Diffusion coefficient of a generalized exclusion process with up to 3 particles a site

Each site of an infinite chain holds 0 to 3 particles. Strings of adjacent sites change at these rates:
10 ⇌ 01: 3 both ways
11 ⇌ 02: 1 both ways
12 ⇌ 03: 4 both ways
20 ⇌ 11: 1 both ways
21 ⇌ 12: 1 both ways
22 ⇌ 13: 4 both ways
30 ⇌ 21: 4 both ways
31 ⇌ 22: 4 both ways
32 ⇌ 23: 3 both ways
In equilibrium the sites are independent, and 0, 1, 2, 3 have probabilities 1/4, 1/4, 1/4, 1/4. Particles are conserved, so there is no gap: if nothing else is conserved, hydrodynamics predicts that a wave of small wave number k relaxes at the rate Dk². Bound the Green–Kubo coefficient D.

Bounds are rounded outwards (lower ones down, upper ones up). Percentages come from the printed bounds, and the one after “at least” is rounded down.

The density is 3/2, and the particle number's variance per site is χ = 5/4. By the Varadhan–Spohn formula, Dχ is the infimum of ΣPc(d + δG)². The sum is over the forward moves, of probability P, rate c and particle displacement d, and δG is the change in any weighted count G of local patterns. G = 0 gives Dχ ≤ (1/16)(3) + (1/16) + (1/16)(4) + (1/16) + (1/16) + (1/16)(4) + (1/16)(4) + (1/16)(4) + (1/16)(3) = 25/16, so D ≤ 5/4.

Upper bounds. Let N count a pattern, with * for any site. Scaling one count optimally removes b²/A, where b = ΣPc·d·δG and A = ΣPc·δG². For G = N(13) − N(31), the flux Pc splits by (d, δG) as (1, −2): 1/64, (1, −1): 31/128, (1, 0): 211/256, (1, 1): 15/32, (1, 2): 3/256. The distinct gains from a pattern of up to 2 sites that contains no 0, alone or less its mirror image:
G | b | A | D ≤
N(12) | −5/64 | 47/64 | 1.244
N(13) | 7/64 | 41/64 | 1.236
N(23) | −1/16 | 55/128 | 1.243
N(12) − N(21) | −5/32 | 61/64 | 1.230
N(13) − N(31) | 7/32 | 105/128 | 1.204
N(23) − N(32) | −1/8 | 109/128 | 1.236

Lower bounds. Take other reversible rates a, of either sign, on the same moves, such that forward minus backward rates in a window equal h(window less its last site) − h(window less its first). Then ΣPa·δG = 0 for every G, and Cauchy–Schwarz gives Dχ ≥ (ΣPad)²/Σ(Pa²/c).
With each rule padded to 2 sites, take a = 5 for 10→01, 1 for 11→02, 8 for 12→03, 1 for 20→11, 4 for 21→12, 3 for 22→13, 8 for 30→21, 3 for 31→22, 7 for 32→23. Then h = 5[1] + [2] + 8[3], where brackets test a pattern. So Dχ ≥ (5/2)²/(475/96), and D ≥ 96/95.

Optimizing over all patterns, or all such rates, within a window:
sites | independent choices of a | D ≥ | D ≤ | seconds
2 | 3 | 1.0108 | 1.203 | <0.01
3 | 3 | 1.0108 | 1.1987 | 0.1
4 | 24 | 1.185 | 1.1982 | 1
5 | 78 | 1.1891 | – | 2

So 1.1891 ≤ D ≤ 1.1982, a width of 0.76% of the upper bound. The uncorrelated estimate G = 0 is too high by at least 4.3%. With the same rates at other densities (a on 4 sites, G on 3):
density | bound from G = 0 | D ≥ | D ≤
51/410 | 2.126 | 2.122 | 2.123
9/20 | 1.387 | 1.366 | 1.370
51/20 | 1.881 | 1.819 | 1.828
1179/410 | 2.545 | 2.525 | 2.527